Partition function of an Ising antiferromagnet on the complete bipartite graph K(3,4)

Spins σ = ±1 on sites a to g have H = −ΣJσσ′ over 12 bonds.
J = −1: ad, ae, ag, bd, be, bf, ce, cf, cg
J = −2: af, bg, cd
Bound ln Z at kT = 2.

Bounds are rounded outwards (lower ones down, upper ones up), and the gaps between them come from the printed numbers.

As a trial state, keep only the tree af, bg, cd, ce, cf, cg. Correlations multiply along it, with t₁ = tanh(1/2) = 0.4621 and t₂ = tanh(1) = 0.7616, so the other bonds' J⟨σσ⟩ are: ad via fc, t₁t₂²; ae via fc, t₁²t₂; ag via fc, t₁²t₂; bd via gc, t₁t₂²; be via gc, t₁²t₂; bf via gc, t₁²t₂. Gibbs–Bogoliubov adds (4t₁²t₂ + 2t₁t₂²)/T to 7 ln 2 + 3 ln cosh(1) + 3 ln cosh(1/2), so ln Z ≥ 7.107. Retuning the tree's correlations gives 8.291, with cf moving most, to −0.98.

If a random tree contains each bond with probability ρ, then H is the mean of tree models with couplings J/ρ, and convexity bounds ln Z from above. With the two trees
af, ag, bd, be, bf, cd
ad, ae, bg, ce, cf, cg
equally likely, ln Z ≤ 7 ln 2 + (9/2) ln cosh(1) + (3/2) ln cosh(2) ≤ 8.792. Weighting all spanning trees by Π|J| makes ρ = |J| times the effective resistance: 33/76 on ad, ag, bd, bf, cf, cg; 9/19 on ae, be, ce; 25/38 on af, bg, cd. That gives 8.697.

Any n sites can hold Σρ ≤ n − 1, and within that limit the best ρ evens out |J|/ρ. The densest part is the whole graph, with Σ|J| = 15 for six tree bonds. So ln Z ≤ 7 ln 2 + 6 ln cosh(5/4) ≤ 8.667, whatever the signs.

Splitting Z by the relative signs of some spins merges them into one, which feels the sum of their fields. Each line bounds one branch's ln Z with its own best ρ, after any constant ΣJσσ′/T among the merged spins.
a = b: field −2d − 2e − 3f − 3g; 6 ln 2 + 5 ln cosh(3/2) ≤ 8.4361
a = −b: field −f + g; 6 ln 2 + ln cosh(1) + 3 ln cosh(2/3) + ln cosh(1/2) ≤ 5.3353
a = b = c: field −4d − 3e − 4f − 4g; 5 ln 2 + 3 ln cosh(2) + ln cosh(3/2) ≤ 8.2962
a = b = −c: field −e − 2f − 2g; 5 ln 2 + 2 ln cosh(1) + ln cosh(1/2) ≤ 4.4535
a = −b = c: field −2d − e − 2f; 5 ln 2 + 2 ln cosh(1) + ln cosh(1/2) ≤ 4.4535
a = −b = −c: field 2d + e + 2g; 5 ln 2 + 2 ln cosh(1) + ln cosh(1/2) ≤ 4.4535
The table sums Z over the branches, giving each its own retuned tree for the lower bound. The spins are picked greedily for the upper bound, in an untimed search. Gaps are relative to ln Z − 7 ln 2, which by enumeration is 3.507.
spins merged | ln Z ≥ | ln Z ≤ | gap | time
ab | 8.341 | 8.481 | 4.0% | 0.05 s
abc | 8.358 | 8.359 | 0.029% | <0.01 s

Of 18 rings of 4 bonds, none is frustrated. Enumeration gives the levels −15 (×2), −9 (×2), −7 (×6), −5 (×12), … and ln Z = 8.359. Bethe's choice ρ = 1 gives 7.234, which the bounds already show to be too low. At other temperatures, without branching, ln Z is bounded as follows.
T | tree ≥ | exact | reweighted ≤
8 | 4.97 | 5.02 | 5.15
4 | 5.40 | 5.63 | 5.96
1 | 15.69 | 15.70 | 15.74
1/2 | 30.69 | 30.69 | 30.70